Bounds on the magnetization of the extended Hubbard model on a chain with triangles and five sites per cell at n = 1

Spin-½ electrons move on an infinite one-dimensional lattice with sites A, B, C, D and E in each cell. Each cell's bonds, with the far end's cell offset in brackets, are of four types:
  α: A–C, C–E
  β: A–D, D–E
  γ: A–E
  δ: B–D, B–D(1)
Coordination numbers are 3 for A and E, 2 for B and C, and 4 for D.

  H = Σ_bonds [−t T_ij + V q_i q_j] + Σ_sites (U/2) q_i²,

with T_ij = Σ_σ (c†_iσ c_jσ + h.c.) and q_i = n_i − 1. Here t = 1, V = 2 and U = 6. There is n = 1 electron per site. Let m be twice the total Sᶻ per site, and e(m) the lowest energy per site at that m. How large can m be in a ground state, with and without a field term −b m?

Bounds are rounded outwards (lower ones down, upper ones up), and a tiny safety margin can shift even round values. Percentages come from the printed numbers, and the percentage of saturation is rounded up.

Lower bounds come from Anderson's argument. In a symmetry-averaged state equivalent terms have equal means, so one cell of H − μ Σ q_i − 2bSᶻ has the same mean as any cluster operator h with the same total coefficient for each type of term. That mean is at least the lowest level of h over all particle numbers, or the sum of these if several clusters share h. The equivalent sites are A ~ E. The coefficients are optimized on the sites A0 C0 D0 E0 (I) and B0 D0 B1 D1 (II), and then on B0 D0 A1 B1 C1 D1 E1 D2, there with T_ij and S_i·S_j allowed on further pairs (S_i the spin at i), in 10 s a point. Sites are named by position, so B1 is site B of cell 1. Upper bounds are from matrix-product states of bond dimension up to 56. The gap between the two is given relative to the energy 0.5915 that the lowest trial state gains over uncorrelated sites, filled at random so as to minimize just the on-site terms. These have energy 0.

At m = 1/5, with sites numbered from 1 as listed, the coefficients on four sites, at μ = −0.17 and b = 0.14, round to
  h on I = −2(T_12 + T_24)/2 − 2(T_13 + T_34)/2 − T_14 + 6(q_1² + q_4²)/2 + 3 q_2² + 0.92 q_3² + 4(q_1 q_2 + q_2 q_4)/2 + 4(q_1 q_3 + q_3 q_4)/2 + 2 q_1 q_4 + 0.34(q_1 + q_4)/2 + 0.17 q_2 − 0.56(Sᶻ_1 + Sᶻ_4)/2 − 0.28 Sᶻ_2 − 0.07 Sᶻ_3.
  h on II = −0.69 T_12 − T_14 − 0.31 T_34 + 2.64 q_1² + 0.36 q_3² + 0.22 q_2² + 1.86 q_4² + 0.91 q_1 q_2 + 2 q_1 q_4 + 1.09 q_3 q_4 + 0.08 q_1 + 0.09 q_3 + 0.09 q_2 + 0.08 q_4 − 0.17 Sᶻ_1 − 0.11 Sᶻ_3 − 0.12 Sᶻ_2 − 0.09 Sᶻ_4.
With 0, 1, 2, … electrons the lowest levels are about 19.41, 8.58, 0.94, −1.89, −2.556, −1.37, 2.51, 10.12, 20.43 on I; 8.74, 2.39, −0.92, −1.47, −1.648, −1.29, −0.56, 2.91, 9.42 on II. The proved minima give e ≥ [−2.5559 − 1.6477 + 0.14]/5 ≥ −0.8128. A separate certificate, not shown, has less rounded coefficients, and its own minima over all particle numbers give −0.8122.

At m = 13/15, the coefficients on four sites, at μ = −0.44 and b = 1.51, round to
  h on I = −2(T_12 + T_24)/2 − 2(T_13 + T_34)/2 − T_14 + 6(q_1² + q_4²)/2 + 3 q_2² + 0.95 q_3² + 4(q_1 q_2 + q_2 q_4)/2 + 4(q_1 q_3 + q_3 q_4)/2 + 2 q_1 q_4 + 0.88(q_1 + q_4)/2 + 0.44 q_2 − 0.15 q_3 − 6.04(Sᶻ_1 + Sᶻ_4)/2 − 3.02 Sᶻ_2 − 1.57 Sᶻ_3.
  h on II = −0.87 T_12 − 0.63 T_14 − 0.5 T_34 + 3 q_1² + 0.14 q_2² + 1.91 q_4² + 0.55 q_1 q_2 + 3.09 q_1 q_4 + 0.36 q_3 q_4 + 0.29 q_1 + 0.15 q_3 + 0.21 q_2 + 0.38 q_4 − 2.26 Sᶻ_1 − 0.76 Sᶻ_3 − 0.63 Sᶻ_2 − 0.82 Sᶻ_4.
The levels are about 18.78, 6.86, −0.21, −4.07, −5.315, −4.49, −0.03, 9.17, 21.12 on I; 8.02, 0.26, −2.10, −2.236, −2.235, −1.87, −1.35, 1.73, 10.08 on II. The proved minima give e ≥ [−5.3151 − 2.2358 + 1.51 × 13/3]/5 ≥ −0.2016. A separate certificate with less rounded coefficients gives −0.2011.

The table's other lower bounds, including all those on 8 sites, come from separate certificates that are not shown. Unless stated otherwise, what follows uses the better lower bound in each row. Full polarization is m = 1. Each certificate holds at every m, as a line of slope b below e(m).
m | lower bound, 4 sites | lower bound, 8 sites | upper bound | gap | the better bound's line
0 | −0.8362 | −0.6143 | −0.5892 | 4.2% | −0.6143
1/5 | −0.8122 | −0.6107 | −0.5915 | 3.2% | −0.6297 + 0.095m
2/5 | −0.7754 | −0.5449 | −0.5262 | 3.2% | −0.7385 + 0.484m
3/5 | −0.5856 | −0.4426 | −0.4369 | 0.96% | −0.8536 + 0.685m
4/5 | −0.3017 | −0.2335 | −0.2269 | 1.1% | −1.1271 + 1.117m
13/15 | −0.2011 | −0.1565 | −0.1528 | 0.63% | −1.1731 + 1.173m
The fully polarized state is a single product state, with e(1) = 0 exactly.

Without a field, no line may lie above a trial energy at the ground state's m. Here the state with m = 1/5 reaches −0.5915, so m ≤ (−0.5915 + 0.7385)/0.484 ≤ 0.31. That is 31% of saturation at most. By convexity and spin reversal e(0) is the minimum, so full polarization costs at least 0.0000 + 0.5915 = 0.5915 and at most 0.0000 + 0.6143 = 0.6143 per site. To beat the state with m = 13/15, saturation needs b ≥ (0.0000 + 0.1528)/(2/15) ≥ 1.146.

In a field, m minimizes e − bm. A line a + sm and a trial value Φ of e − bm then require a + (s − b)m ≤ Φ.
  At b = 0.2 the state with m = 1/5 reaches −0.6315, so m ≥ (−0.6315 + 0.6143)/(0 − 0.2) ≥ 0.08 and m ≤ (−0.6315 + 0.7385)/(0.484 − 0.2) ≤ 0.38.
  At b = 0.5 the state with m = 3/5 reaches −0.7369, so m ≥ (−0.7369 + 0.6297)/(0.095 − 0.5) ≥ 0.26 and m ≤ (−0.7369 + 0.8536)/(0.685 − 0.5) ≤ 0.64.
  At b = 0.7 the state with m = 3/5 reaches −0.8569, so m ≥ (−0.8569 + 0.7385)/(0.484 − 0.7) ≥ 0.54 and m ≤ (−0.8569 + 1.1271)/(1.117 − 0.7) ≤ 0.65.
  At b = 0.9 the state with m = 3/5 reaches −0.9769, so m ≥ (−0.9769 + 0.8536)/(0.685 − 0.9) ≥ 0.57 and m ≤ (−0.9769 + 1.1271)/(1.117 − 0.9) ≤ 0.70.

Convexity also brackets the field that holds a given m between chords (lower limits under 0.01 are left out):
  m = 1/5: b ≤ (−0.5262 + 0.6107)/0.2 ≤ 0.43
  m = 2/5: b ≥ (−0.5449 + 0.5915)/0.2 ≥ 0.23 and b ≤ (−0.4369 + 0.5449)/0.2 ≤ 0.54
  m = 3/5: b ≥ (−0.4426 + 0.5262)/0.2 ≥ 0.41 and b ≤ (−0.2269 + 0.4426)/0.2 ≤ 1.08
  m = 4/5: b ≥ (−0.2335 + 0.4369)/0.2 ≥ 1.01 and b ≤ (0.0000 + 0.2335)/0.2 ≤ 1.17
  m = 13/15: b ≥ (−0.1565 + 0.2269)/(1/15) ≥ 1.05 and b ≤ (0.0000 + 0.1565)/(2/15) ≤ 1.18